Ising model on the square lattice, with J₁, J₂, J₅ and h

The infinite square lattice consists of the integer points (x, y), with metric R² = x² + y². Each site has a spin σ = ±1, and H = Σ J σᵢσⱼ − Σ h σᵢ, counting each pair once, with couplings labelled by symmetry class.

class | R² | example | pairs per site
1 | 1 | (0,0) to (1,0) | 2
2 | 2 | (0,0) to (1,1) | 2
5 | 8 | (0,0) to (2,2) | 2

Bound the ground-state energy per site, E₀, for (J₁, J₂, J₅, h) = (−5, 3, 1, 4), (3, 1, 1, 10), (4, 2, −1, 14), (5, 4, 1, 15), (4, 1, 1, 18), (−4, 1, 1, 1), (3, 1, 1, 1), (−5, 1, 1, 2) and (3, 2, −1, 1).

With spatial averages M = ⟨σ⟩ and C = ⟨σᵢσⱼ⟩, the energy per site is E = 2J₁C₁ + 2J₂C₂ + 2J₅C₅ − hM. An inequality that holds in every state of a small cluster can be averaged over all the cluster's symmetry images. That makes it a linear constraint on these moments in any configuration, periodic or not. Below, a, b, c, … are the values on a cluster's sites, in order, and brackets give the classes of their pairs. Each step adds a constraint that the last optimum violates, and minimizes E again. The steps were picked from a wider search, with the final certificate known.

For (−5, 3, 1, 4), E = −4M − 10C₁ + 6C₂ + 2C₅. Term by term, E ≥ −22 at the moments (M, C₁, C₂, C₅) = (1, 1, −1, −1).
On the pair a (0,0), b (2,2) [in class 5], L₁ = ⟨(1−a)(1−b)⟩ = 1 − 2M + C₅ ≥ 0. It was −2 at the last optimum; now linear programming gives E ≥ −18 at (1, 1, −1, 1).
On (0,0), (1,1) [in class 2], L₂ = ⟨(1−a)(1−b)⟩ = 1 − 2M + C₂ ≥ 0. It was −2, but (0, 1, −1, −1) still reaches −18.
On the right triangle a (0,0), b (1,0), c (0,1) [ab, ac in class 1; bc in 2], ⟨(b+c−a)²⟩ = 3 − 4C₁ + 2C₂ ≥ 1, as the sum is odd, so L₃ = 1 − 2C₁ + C₂ ≥ 0. It was −2; now E ≥ −8 at (0, 0, −1, −1).
On (0,0), (1,1), (2,2) [ab, bc in 2; ac in 5], (a+b+c)² ≥ 1 gives L₄ = 1 + 2C₂ + C₅ ≥ 0. It was −2; now E ≥ −22/3 at (1/3, 1/3, −1/3, −1/3).
The certificate is E + 22/3 = (5/3)L₁ + (1/3)L₂ + 5L₃ + (1/3)L₄, in which no term is negative. From above, a search of periodic cells suggests σ = −1 only where y ≡ 0 mod 3 (3-site cell). Per cell 2 of 6, 4 of 6 and 4 of 6 pairs are antiparallel, which matches the optimum, so E₀ = −22/3.
Relative to the ordering energy (a uniformly random configuration’s energy minus this one’s), 22/3, the gap went 200%, 145%, 145%, 9.1%, 0, and dropping one constraint reopens it to 36% (L₁), 9.1% (L₂), 91% (L₃) or 9.1% (L₄). For general couplings the multipliers are (8J₅ + h − 2J₁ − 4J₂)/6 on L₁, (J₁ + 2J₂ − 4J₅ + h)/3 on L₂, −J₁ on L₃ and (2J₁ + 4J₂ + 4J₅ − h)/6 on L₄. Varying h alone, the proof holds for 3 ≤ h ≤ 6. Below 3 the structure is beaten by σ = −1 only where y ≡ 0, 1 mod 4 (4-site cell), with moments (0, 1/2, 0, −1). Above 6 it is beaten by σ = +1 everywhere, with moments (1, 1, 1, 1).

For (3, 1, 1, 10), E = −10M + 6C₁ + 2C₂ + 2C₅. With L₁ to L₄, E ≥ −12 at (1, −1, 1, 1).
On (0,0), (1,0) [in class 1], L₅ = ⟨(1−a)(1−b)⟩ = 1 − 2M + C₁ ≥ 0. It was −2; now E ≥ −8 at (0, −1, 0, −1).
On the sites of L₃, (a+b+c)² ≥ 1 gives L₆ = 1 + 2C₁ + C₂ ≥ 0. It was −1; now E ≥ −20/3 at (1/3, −1/3, −1/3, −1/3).
On the square a (0,0), b (1,0), c (0,1), d (1,1) [ab, ac, bd, cd in 1; ad, bc in 2], ⟨(a+b+c+d−1)²⟩ = 5 − 8M + 8C₁ + 4C₂ ≥ 1, so L₇ = 1 − 2M + 2C₁ + C₂ ≥ 0. It was −2/3; now E ≥ −6 at (0, −1, 1, −1).
On the sites of L₄, (a−b+c)² ≥ 1 gives L₈ = 1 − 2C₂ + C₅ ≥ 0. It was −2; now E ≥ −16/3 at (1/3, −1/3, 1/3, −1/3).
The certificate is E + 16/3 = (5/3)L₁ + (2/3)L₅ + (8/3)L₇ + (1/3)L₈. Take σ = −1 only where 3x + 2y ≡ 0, 1 mod 6 (6-site cell). Per cell 8 of 12, 4 of 12 and 8 of 12 pairs are antiparallel, which matches the optimum, so E₀ = −16/3.
Relative to the ordering energy, 16/3, the gap went 125%, 50%, 25%, 13%, 0, and dropping one constraint reopens it to 31% (L₁), 13% (L₅), 25% (L₇) or 13% (L₈). For general couplings the multipliers are (4J₂ + 8J₅ + h − 4J₁)/6 on L₁, (2h − 2J₁ − 4J₂ − 8J₅)/3 on L₅, (4J₁ + 2J₂ + 4J₅ − h)/3 on L₇ and (4J₁ − 4J₂ + 4J₅ − h)/6 on L₈. Varying J₂ alone, the proof holds for −3/2 ≤ J₂ ≤ 3/2. Below −3/2 the structure is beaten by σ = −1 only where x + y ≡ 0 mod 2 (2-site √2×√2 cell), with moments (0, −1, 1, 1). Above 3/2 it is beaten by σ = −1 only where 3x + y ≡ 0, 1 mod 6 (6-site cell), with moments (1/3, 0, −1/3, −1/3).

For (4, 2, −1, 14), E = −14M + 8C₁ + 4C₂ − 2C₅. With L₁ to L₈, E ≥ −9 at (1/2, 0, 0, 1).
The certificate is E + 9 = (3/2)L₂ + 3L₅ + (5/2)L₇ + 2(1 − C₅). Take σ = −1 only at (0,0), with periods (2,0), (0,2) (4-site 2×2 cell). Per cell 4 of 8, 4 of 8 and 0 of 8 pairs are antiparallel, which matches the optimum, so E₀ = −9.
Relative to the ordering energy, 9, dropping one constraint reopens the gap to 11% (L₂), 33% (L₅) or 19% (L₇). As C₂ = (1/2)L₂ − L₅ + (1/2)L₇, any configuration within ε of E₀ has −(1/3)ε ≤ C₂ ≤ (1/3)ε.

For (5, 4, 1, 15), E = −15M + 10C₁ + 8C₂ + 2C₅. With L₁ to L₈, E ≥ −25/3 at (1/3, 0, −1/3, −1/3).
The certificate is E + 25/3 = (7/6)L₁ + (4/3)L₂ + (5/6)L₄ + 5L₇. Take σ = −1 only where 3x + y ≡ 0, 1 mod 6 (6-site cell). Per cell 6 of 12, 8 of 12 and 8 of 12 pairs are antiparallel, which matches the optimum, so E₀ = −25/3.
Relative to the ordering energy, 25/3, dropping one constraint reopens the gap to 14% (L₁), 8.0% (L₂), 20% (L₄) or 40% (L₇). The simpler choice of σ = −1 only where 2x + y ≡ 0 mod 4 (4-site cell) has moments (1/2, 0, 0, 0), so the certificate's nonzero term is L₄ = 1, and it lies (5/6)·1 = 5/6 above the lower bound.

For (4, 1, 1, 18), E = −18M + 8C₁ + 2C₂ + 2C₅. With L₁ to L₈, E ≥ −9 at (1/2, 0, 0, 0).
The certificate is E + 9 = 2L₁ + (1/2)L₂ + 5L₅ + (3/2)L₇. Take σ = −1 only where 2x + y ≡ 0 mod 4 (4-site cell). Per cell 4 of 8, 4 of 8 and 4 of 8 pairs are antiparallel, which matches the optimum, so E₀ = −9.
Relative to the ordering energy, 9, dropping one constraint reopens the gap to 22% (L₁), 3.7% (L₂), 56% (L₅) or 11% (L₇). As C₁ = −(1/2)L₂ + (1/2)L₇, any configuration within ε of E₀ has −ε ≤ C₁ ≤ (1/3)ε.

For (−4, 1, 1, 1), E = −M − 8C₁ + 2C₂ + 2C₅. With L₁ to L₈, E ≥ −6 at (0, 1/2, 0, −1).
The certificate is E + 6 = (1/2)L₁ + 4L₃ + L₈ + (1/2)(1 + C₅). Take σ = −1 only where y ≡ 0, 1 mod 4 (4-site cell). Per cell 2 of 8, 4 of 8 and 8 of 8 pairs are antiparallel, which matches the optimum, so E₀ = −6.
Relative to the ordering energy, 6, dropping one constraint reopens the gap to 8.3% (L₁), 67% (L₃) or 33% (L₈). The simpler choice of σ = +1 everywhere has moments (1, 1, 1, 1), so the certificate's nonzero term is 1 + C₅ = 2, and it lies (1/2)·2 = 1 above the lower bound.

For (3, 1, 1, 1), E = −M + 6C₁ + 2C₂ + 2C₅. With L₁ to L₈, E ≥ −5 at (0, −1/2, 0, −1).
The certificate is E + 5 = (5/2)L₆ + (1/2)L₇ + (1/2)L₈ + (3/2)(1 + C₅). Take σ = −1 only where 2x + y ≡ 0, 1 mod 4 (4-site cell). Per cell 6 of 8, 4 of 8 and 8 of 8 pairs are antiparallel, which matches the optimum, so E₀ = −5.
Relative to the ordering energy, 5, dropping one constraint reopens the gap to 50% (L₆) or 20% (L₈). Dropping just L₇ costs nothing. For general couplings the multipliers are (2J₁ − h)/2 on L₆, h/2 on L₇, (J₁ − 2J₂)/2 on L₈ and (2J₂ + 4J₅ − J₁)/2 on (1 + C₅). Varying h alone, the proof holds for 0 ≤ h ≤ 6.

For (−5, 1, 1, 2), E = −2M − 10C₁ + 2C₂ + 2C₅. With L₁ to L₈, E ≥ −8 at (1, 1, 1, 1).
The certificate is E + 8 = L₁ + 4L₃ + L₈ + 2(1 − C₁). Take σ = +1 everywhere. Per cell 0 of 2, 0 of 2 and 0 of 2 pairs are antiparallel, which matches the optimum, so E₀ = −8.
Relative to the ordering energy, 8, dropping one constraint reopens the gap to 50% (L₃) or 25% (L₈). Dropping just L₁ costs nothing. As M = 1 − (1/2)L₁ + L₃ + (1/2)L₈ − 2(1 − C₁), and M ≤ 1 always, any configuration within ε of E₀ has 1 − ε ≤ M ≤ 1.

For (3, 2, −1, 1), E = −M + 6C₁ + 4C₂ − 2C₅. With L₁ to L₈, E ≥ −6 at (0, 0, −1, 1).
The certificate is E + 6 = (5/2)L₆ + (1/2)L₇ + (1 + C₂) + 2(1 − C₅). Take σ = −1 only where y ≡ 0 mod 2 (2-site cell). Per cell 2 of 4, 4 of 4 and 0 of 4 pairs are antiparallel, which matches the optimum, so E₀ = −6.
Relative to the ordering energy, 6, dropping one constraint reopens the gap to 83% (L₆). Dropping just L₇ costs nothing. For general couplings the multipliers are (2J₁ − h)/2 on L₆, h/2 on L₇, 2J₂ − J₁ on (1 + C₂) and −2J₅ on (1 − C₅). Varying h alone, the proof holds for 0 ≤ h ≤ 6.

The searches whose results were kept took 0.3 s.